Grand potential of free fermions on the honeycomb lattice with third neighbours at T = 1/2

The infinite honeycomb lattice with third neighbours has sites A and B in each cell (r₁,r₂). The bonds are A–B, A–B(−1,0), A–B(0,−1), A–B(−1,−1), A–B(−1,1), A–B(1,−1) and their translates, where a bare letter means cell 0. Spinless fermions hop with the one-particle matrix h, whose elements are −1 on every bond, with site energies 2 measured from the chemical potential. With Boltzmann's constant 1, bound W = 1 − T ln 2 − Ω, where Ω is the grand potential per site.

Bounds are rounded outwards (lower ones down, upper ones up), and the gaps between them come from the printed numbers.

Over h's eigenvalues ε, Ω = ⟨ε⟩/2 − T⟨ln 2cosh(ε/2T)⟩. So W is the mean of g(x) = (1/2) ln cosh(√x) over the spectrum of x = h². As a sum of T ln(1 + x/ν²) over Matsubara frequencies ν, g has derivatives of alternating sign. The largest absolute row sum of h is 8, so x ≤ 64.

Summing the squares in a row of hᵏ gives the diagonal of h²ᵏ.
h²: 2² + 6×1² = 10; h⁴: 10² + 6×4² + 6×3² + 12×1² = 262; h⁶: 44² + 3×31² + 3×27² + 6×18² + 6×9² + 12×6² + 6×5² + 3×3² + 6×2² + 9×1² = 10078; h⁸: 262² + 3×184² + 3×152² + 6×148² + 6×72² + 6×68² + 6×59² + 6×40² + 3×24² + 6×16² + 12×14² + 15×8² + 6×3² + 12×2² + 6×1² = 466966.

For k = 0, 1, …, the moments mₖ = ⟨xᵏ⟩ begin 1, 10, 262, 10078, 466966, 23662420, 1258523734, 68999204242. The means of (64 − x)xᵏ begin 54, 378, 6690, 178026, 6223404, 255871146.

A Gauss, Radau or Lobatto rule replaces the spectrum by a few weighted nodes with the same moments up to order K, fixing none, one or both ends of x's range as nodes. The others are the roots of a polynomial that is orthogonal under the weight which vanishes at those ends. The rule integrates a Hermite interpolant of g, whose remainder has one sign, so rules with a node at 0 give lower bounds and the others upper bounds.
K = 1: Lobatto gives (27/32) g(0) + (5/32) g(64), so W ≥ 0.570.
   Gauss gives g(10), so W ≤ 1.236.
K = 2: Radau gives (81/131) g(0) + (50/131) g(131/5), so W ≥ 0.844.
   Radau gives (18/19) g(7) + (1/19) g(64) ≈ 0.9273 + 0.1923, so W ≤ 1.120.
K = 3: Lobatto gives 0.5100 g(0) + 0.46128 g(1115/63) + 0.02869 g(64) ≈ 0 + 0.810 + 0.105, so W ≥ 0.915.
   Gauss, from the roots of 27x² − 1243x + 5356, gives 0.8575 g(4.812) + 0.1425 g(41.23) ≈ 0.649 + 0.408, so W ≤ 1.057.
K = 4: Radau, from the roots of 1339x² − 84551x + 865792, gives 0.4286 g(0) + 0.5005 g(12.86) + 0.07089 g(50.29) ≈ 0 + 0.7241 + 0.2268, so W ≥ 0.950.
   Radau, from the roots of 3033x² − 98397x + 313024, gives 0.7727 g(3.575) + 0.20813 g(28.867) + 0.01921 g(64) ≈ 0.4714 + 0.4870 + 0.0702, so W ≤ 1.029.
K = 5: Lobatto, from the roots of 9344x² − 481531x + 4121607, gives 0.3907 g(0) + 0.5053 g(10.84) + 0.09157 g(40.69) + 0.01245 g(64) ≈ 0 + 0.657 + 0.260 + 0.045, so W ≥ 0.962.
   Gauss, from the roots of 49480x³ − 3747479x² + 60677871x − 123598652, gives 0.6570 g(2.374) + 0.29243 g(19.553) + 0.050595 g(53.810) ≈ 0.2932 + 0.5452 + 0.1680, so W ≤ 1.007.

Gaps are relative to the last row's midpoint, W ≈ 0.982, and some odd K are skipped.
K | W ≥ | W ≤ | gap/W
6 | 0.970 | 0.996 | 2.6%
7 | 0.974 | 0.990 | 1.6%
8 | 0.9773 | 0.9867 | 0.96%
10 | 0.9803 | 0.9839 | 0.37%
12 | 0.9813 | 0.9828 | 0.15%
14 | 0.98175 | 0.98232 | 0.058%
16 | 0.98192 | 0.98216 | 0.024%
18 | 0.981987 | 0.982082 | 0.0097%
20 | 0.982013 | 0.982053 | 0.0041%
These rules and 20 exact moments took 0.2 s. The high-temperature series begins 5/2 − 131/12 + 5039/45 − 3969211/2520 ≈ −1472, with growing terms. Over a range of T, K = 8 gives:
T | W ≥ | W ≤
2 | 0.515036 | 0.515039
1 | 0.77246 | 0.77289
1/2 | 0.9773 | 0.9867
1/4 | 1.095 | 1.132
1/8 | 1.155 | 1.217

Now reverse the hopping's sign on the A–B(0,−1) bonds.
h²: 2² + 6×1² = 10; h⁴: 10² + 6×4² + 18×1² = 214; h⁶: 44² + 3×23² + 3×19² + 18×6² + 3×3² + 6×2² + 21×1² = 5326.
The moments become 1, 10, 214, 5326, 143638, 4094260, …, first differing at m₂. With the same K for both models, it takes K = 9 to prove that this lowers Ω, by W ≥ 0.9855 against the old bound, W ≤ 0.9849.